Testing 15 moments of four fermion modes

The c are fermion operators, and n = c†c. Does any state have these means?
  (a) ⟨n₁⟩ = 0.15, ⟨n₂⟩ = 0.85, ⟨n₃⟩ = 1, ⟨n₁n₂⟩ = 0.05, ⟨n₁n₄⟩ = 0.05, ⟨n₂n₃⟩ = 0.8, ⟨n₂n₄⟩ = 0, ⟨n₃n₄⟩ = 0.05, ⟨c†₁c₂⟩ = −0.2, ⟨c†₁c₃⟩ = 0.15, ⟨c†₂c₃⟩ = 0.35, ⟨n₂c†₁c₃⟩ = 0.2, ⟨n₄c†₁c₂⟩ = 0, ⟨n₄c†₁c₃⟩ = −0.05, ⟨n₄c†₂c₃⟩ = 0
  (b) ⟨n₁⟩ = 0.95, ⟨n₂⟩ = 0.05, ⟨n₃⟩ = 0.5, ⟨n₁n₂⟩ = 0.05, ⟨n₁n₄⟩ = 0.65, ⟨n₂n₃⟩ = 0, ⟨n₂n₄⟩ = 0, ⟨n₃n₄⟩ = 0.05, ⟨c†₁c₂⟩ = 0, ⟨c†₁c₃⟩ = 0.35, ⟨c†₂c₃⟩ = −0.15, ⟨n₂c†₁c₃⟩ = −0.1, ⟨n₄c†₁c₂⟩ = 0.1, ⟨n₄c†₁c₃⟩ = 0.15, ⟨n₄c†₂c₃⟩ = −0.1
  (c) ⟨n₁⟩ = 0.5, ⟨n₂⟩ = 0.4, ⟨n₃⟩ = 0.8, ⟨n₁n₂⟩ = 0.1, ⟨n₁n₄⟩ = 0.1, ⟨n₂n₃⟩ = 0.4, ⟨n₂n₄⟩ = 0.3, ⟨n₃n₄⟩ = 0, ⟨c†₁c₂⟩ = −0.2, ⟨c†₁c₃⟩ = 0.2, ⟨c†₂c₃⟩ = −0.1, ⟨n₂c†₁c₃⟩ = −0.1, ⟨n₄c†₁c₂⟩ = −0.1, ⟨n₄c†₁c₃⟩ = −0.3, ⟨n₄c†₂c₃⟩ = 0.3
  (d) ⟨n₁⟩ = 0.45, ⟨n₂⟩ = 0.7, ⟨n₃⟩ = 0.55, ⟨n₁n₂⟩ = 0.2, ⟨n₁n₄⟩ = 0.4, ⟨n₂n₃⟩ = 0.45, ⟨n₂n₄⟩ = 0.25, ⟨n₃n₄⟩ = 0.05, ⟨c†₁c₂⟩ = 0.35, ⟨c†₁c₃⟩ = −0.4, ⟨c†₂c₃⟩ = 0.05, ⟨n₂c†₁c₃⟩ = −0.4, ⟨n₄c†₁c₂⟩ = 0.1, ⟨n₄c†₁c₃⟩ = −0.1, ⟨n₄c†₂c₃⟩ = 0.15

(a) For A = x₁·c†₁c₄c₂ + x₂·n₂c₄ + x₃·c†₃c₄c₂ with real x, every state has ⟨A†A + AA†⟩ = xᵀMx ≥ 0 (the T2 condition). Here Mᵢⱼ is the real part of ⟨Oᵢ†Oⱼ + OⱼOᵢ†⟩, for the operators O in A. The given means are real, so the adjoint of each operator has the same mean:
  M₁₁ = ⟨n₁⟩ − ⟨n₁n₂⟩ − ⟨n₁n₄⟩ + ⟨n₂n₄⟩; M₁₂ = −⟨c†₁c₂⟩ + ⟨n₄c†₁c₂⟩; M₁₃ = ⟨c†₁c₃⟩ − ⟨n₂c†₁c₃⟩ − ⟨n₄c†₁c₃⟩
  M₂₂ = ⟨n₂⟩; M₂₃ = −⟨c†₂c₃⟩ + ⟨n₄c†₂c₃⟩
  M₃₃ = ⟨n₃⟩ − ⟨n₂n₃⟩ + ⟨n₂n₄⟩ − ⟨n₃n₄⟩
With the given numbers, M = [[0.05, 0.2, 0], [0.2, 0.85, −0.35], [0, −0.35, 0.15]]. No principal 2 × 2 minor is negative. Completing squares,
  20xᵀMx = (x₁ + 4x₂)² + (x₂ − 7x₃)² − 46x₃².

The squared forms are independent, so a negative coefficient makes xᵀMx negative for some x, and no state has these means. For example, A = −n₂c₄ + c†₁c₄c₂ − c†₃c₄c₂ demands ⟨n₁⟩ + ⟨n₂⟩ + ⟨n₃⟩ + 2⟨c†₁c₂⟩ − 2⟨c†₁c₃⟩ − 2⟨c†₂c₃⟩ − ⟨n₁n₂⟩ − ⟨n₁n₄⟩ − ⟨n₂n₃⟩ + 2⟨n₂n₄⟩ − ⟨n₃n₄⟩ + 2⟨n₂c†₁c₃⟩ − 2⟨n₄c†₁c₂⟩ + 2⟨n₄c†₁c₃⟩ + 2⟨n₄c†₂c₃⟩ ≥ 0, but 0.15 + 0.85 + 1 + 2·(−0.2) − 2·0.15 − 2·0.35 − 0.05 − 0.05 − 0.8 − 0.05 + 2·0.2 + 2·(−0.05) = −0.05.

(b) With the given numbers, M = [[0.25, 0.1, 0.3], [0.1, 0.05, 0.05], [0.3, 0.05, 0.45]]. Completing squares,
  20xᵀMx = (2x₁ + x₂ + x₃)² + (x₁ + 4x₃)² − 8x₃².

No state has these means: A = −2n₂c₄ + 2c†₁c₄c₂ − c†₃c₄c₂ demands 4⟨n₁⟩ + 4⟨n₂⟩ + ⟨n₃⟩ + 8⟨c†₁c₂⟩ − 4⟨c†₁c₃⟩ − 4⟨c†₂c₃⟩ − 4⟨n₁n₂⟩ − 4⟨n₁n₄⟩ − ⟨n₂n₃⟩ + 5⟨n₂n₄⟩ − ⟨n₃n₄⟩ + 4⟨n₂c†₁c₃⟩ − 8⟨n₄c†₁c₂⟩ + 4⟨n₄c†₁c₃⟩ + 4⟨n₄c†₂c₃⟩ ≥ 0, but 4·0.95 + 4·0.05 + 0.5 − 4·0.35 − 4·(−0.15) − 4·0.05 − 4·0.65 − 0.05 + 4·(−0.1) − 8·0.1 + 4·0.15 + 4·(−0.1) = −0.15.

(c) With the given numbers, M = [[0.6, 0.1, 0.6], [0.1, 0.4, 0.4], [0.6, 0.4, 0.7]]. Completing squares,
  10xᵀMx = (1/4)(x₁ + 4x₂ + 4x₃)² + (1/3)(5x₁ + 3x₃)² − (31/12)x₁².

No state has these means: A = n₂c₄ + c†₁c₄c₂ − c†₃c₄c₂ demands ⟨n₁⟩ + ⟨n₂⟩ + ⟨n₃⟩ − 2⟨c†₁c₂⟩ − 2⟨c†₁c₃⟩ + 2⟨c†₂c₃⟩ − ⟨n₁n₂⟩ − ⟨n₁n₄⟩ − ⟨n₂n₃⟩ + 2⟨n₂n₄⟩ − ⟨n₃n₄⟩ + 2⟨n₂c†₁c₃⟩ + 2⟨n₄c†₁c₂⟩ + 2⟨n₄c†₁c₃⟩ − 2⟨n₄c†₂c₃⟩ ≥ 0, but 0.5 + 0.4 + 0.8 − 2·(−0.2) − 2·0.2 + 2·(−0.1) − 0.1 − 0.1 − 0.4 + 2·0.3 + 2·(−0.1) + 2·(−0.1) + 2·(−0.3) − 2·0.3 = −0.1.

(d) With the given numbers, M = [[0.1, −0.25, 0.1], [−0.25, 0.7, 0.1], [0.1, 0.1, 0.3]]. Completing squares,
  20xᵀMx = (1/2)(2x₁ − 5x₂ + 2x₃)² + (1/6)(3x₂ + 14x₃)² − (86/3)x₃².

No state has these means: A = n₂c₄ + 2c†₁c₄c₂ − c†₃c₄c₂ demands 4⟨n₁⟩ + ⟨n₂⟩ + ⟨n₃⟩ − 4⟨c†₁c₂⟩ − 4⟨c†₁c₃⟩ + 2⟨c†₂c₃⟩ − 4⟨n₁n₂⟩ − 4⟨n₁n₄⟩ − ⟨n₂n₃⟩ + 5⟨n₂n₄⟩ − ⟨n₃n₄⟩ + 4⟨n₂c†₁c₃⟩ + 4⟨n₄c†₁c₂⟩ + 4⟨n₄c†₁c₃⟩ − 2⟨n₄c†₂c₃⟩ ≥ 0, but 4·0.45 + 0.7 + 0.55 − 4·0.35 − 4·(−0.4) + 2·0.05 − 4·0.2 − 4·0.4 − 0.45 + 5·0.25 − 0.05 + 4·(−0.4) + 4·0.1 + 4·(−0.1) − 2·0.15 = −0.2.